Ground state of a quantum tree with seven Dirichlet ends

The wires are AB, BC, BD, BE, EF, EG, FH, GI, GJ, IK, JM, KL, MN, DO, DO, FO, IO, JO, KO, MO of length 1. On each, the Hamiltonian is −d²/dx². At an end marked O, ψ = 0. At the vertices A to N, ψ is continuous and its outgoing slopes add up to zero. Bound the lowest level λ₁.

Bounds are rounded outwards (lower ones down, upper ones up), and the tabulated energies are rounded up. Gaps come from the printed bounds.

The total length is 20, and cutting AB, BC, FH, KL or MN would isolate a part from O, so rearrangement onto an interval with one free end gives λ₁ ≥ π²/1600 ≥ 0.00616.

The torsion function w solves −w″ = 1. Its vertex values, named after the vertices, obey Σ(own − neighbour's)/ℓ = Σℓ/2, summed over a vertex's wires, of lengths ℓ:

2A − 2B = 1
−A + 4B − C − D − E = 2
−2B + 2C = 1
−2B + 6D = 3
−2B + 6E − 2F − 2G = 3
−2E + 6F − 2H = 3
−2E + 6G − 2I − 2J = 3
−2F + 2H = 1
−2G + 6I − 2K = 3
−2G + 6J − 2M = 3
−2I + 6K − 2L = 3
−2K + 2L = 1
−2J + 6M − 2N = 3
−2M + 2N = 1

So (A, B, C, D, E, F, G, H, I, J, K, L, M, N) = (548, 495, 548, 218, 454, 333, 375, 386, 256, 256, 234, 287, 234, 287)/106.

wire | ℓ | w, with x from the first end | maximum | ∫w | ∫w²
AB | 1 | 274/53 − x²/2 | 5.170 at A | 5.00314 | 25.0537
BC | 1 | 495/106 + x − x²/2 | 5.170 at C | 5.00314 | 25.0537
BD | 1 | 495/106 − 112x/53 − x²/2 | 4.670 at B | 3.44654 | 12.4491
BE | 1 | 495/106 + 6x/53 − x²/2 | 4.676 at x = 6/53 | 4.55975 | 20.8052
EF | 1 | 227/53 − 34x/53 − x²/2 | 4.283 at E | 3.79560 | 14.5165
EG | 1 | 227/53 − 13x/53 − x²/2 | 4.283 at E | 3.99371 | 15.9974
FH | 1 | 333/106 + x − x²/2 | 3.642 at H | 3.47484 | 12.0968
GI | 1 | 375/106 − 33x/53 − x²/2 | 3.538 at G | 3.05975 | 9.4685
GJ | 1 | 375/106 − 33x/53 − x²/2 | 3.538 at G | 3.05975 | 9.4685
IK | 1 | 128/53 + 31x/106 − x²/2 | 2.458 at x = 31/106 | 2.39465 | 5.7393
JM | 1 | 128/53 + 31x/106 − x²/2 | 2.458 at x = 31/106 | 2.39465 | 5.7393
KL | 1 | 117/53 + x − x²/2 | 2.708 at L | 2.54088 | 6.4783
MN | 1 | 117/53 + x − x²/2 | 2.708 at N | 2.54088 | 6.4783
DO | 1 | 109/53 − 165x/106 − x²/2 | 2.057 at D | 1.11164 | 1.5896
DO | 1 | 109/53 − 165x/106 − x²/2 | 2.057 at D | 1.11164 | 1.5896
FO | 1 | 333/106 − 140x/53 − x²/2 | 3.142 at F | 1.65409 | 3.5598
IO | 1 | 128/53 − 203x/106 − x²/2 | 2.415 at I | 1.29088 | 2.1538
JO | 1 | 128/53 − 203x/106 − x²/2 | 2.415 at J | 1.29088 | 2.1538
KO | 1 | 117/53 − 181x/106 − x²/2 | 2.208 at K | 1.18711 | 1.8167
MO | 1 | 117/53 − 181x/106 − x²/2 | 2.208 at M | 1.18711 | 1.8167

For a positive function, the least value of −w″/w is a lower bound (Barta), so λ₁ ≥ 1/max w ≥ 0.1934. As a trial state, w gives λ₁ ≤ ∫w/∫w² ≈ 54.101/184.02, at most 0.2940.

Grounding one more vertex (ψ = 0 there) gives a lowest level of at most λ₂. The new torsion function peaks at 3.198 for A, 5/2 for B, 3.198 for C, 3.809 for D, 13/5 for E, 4.201 for F, 77/19 for G, 4.718 for H, 4.802 for I, 4.802 for J, 5.036 for K, 5.107 for L, 5.036 for M and 5.107 for N. With B grounded it has A = 1/2, C = 1/2, D = 1/2, E = 2, F = 2, G = 5/2, H = 5/2, I = 2, J = 2, K = 2, L = 5/2, M = 2, N = 5/2 and peaks at G, at H, at L and at N, so Barta gives λ₂ ≥ 0.400.

The energy of w is 54.101/184.02 ≈ 0.2940, and its variance is 20/184.02 − 0.2940² ≈ 0.02225. Temple's bound is 0.2940 − 0.02225/(0.4 − 0.2940), so λ₁ ≥ 0.0840, no better than Barta's 0.1934. Each further step solves −v″ = w and replaces w by v. The table gives its energy and variance, and Temple's bound both with λ₂ ≥ 0.4 and with λ₂ ≥ 0.559, which an exact count of levels proves.

step | upper | variance | lower, with 0.4 | with 0.559 | smaller gap/upper | time so far
1 | 0.2940 | 0.02225 | 0.0840 | 0.2100 | 29% | <1 ms
2 | 0.2750 | 0.00154 | 0.2626 | 0.2695 | 2.0% | 3 ms
3 | 0.2711 | 0.00035 | 0.2683 | 0.2698 | 0.48% | 6 ms
4 | 0.27012 | 8.1×10⁻⁵ | 0.26949 | 0.26983 | 0.11% | 10 ms

With the bound on λ₂ at 2.07 times the last energy, this converges slowly. On a wire of length ℓ, a solution of energy k² is fixed by its end values, which allows an exact count. The number of levels below k² is Σ⌊kℓ/π⌋ plus the number of negative Gaussian pivots of the vertex matrix with diagonal Σ cot kℓ and off-diagonals −1/sin kℓ.

Here every kℓ is below π, so only the pivots count.

k | pivots, A to N | count
0.5194 | 1.75, 4.68, 0.881, 3.52, 2.68, 3.73, 3.12, 0.447, 3.32, 2.20, 3.40, 0.556, 2.34, 0.016 | 0
0.5195 | 1.75, 4.67, 0.880, 3.52, 2.68, 3.73, 3.11, 0.446, 3.31, 2.19, 3.39, 0.553, 2.31, −0.011 | 1

The count alone gives 0.26977 ≤ λ₁ ≤ 0.26989. The iteration's best lower bound is sharper, so in all 0.26983 ≤ λ₁ ≤ 0.26989.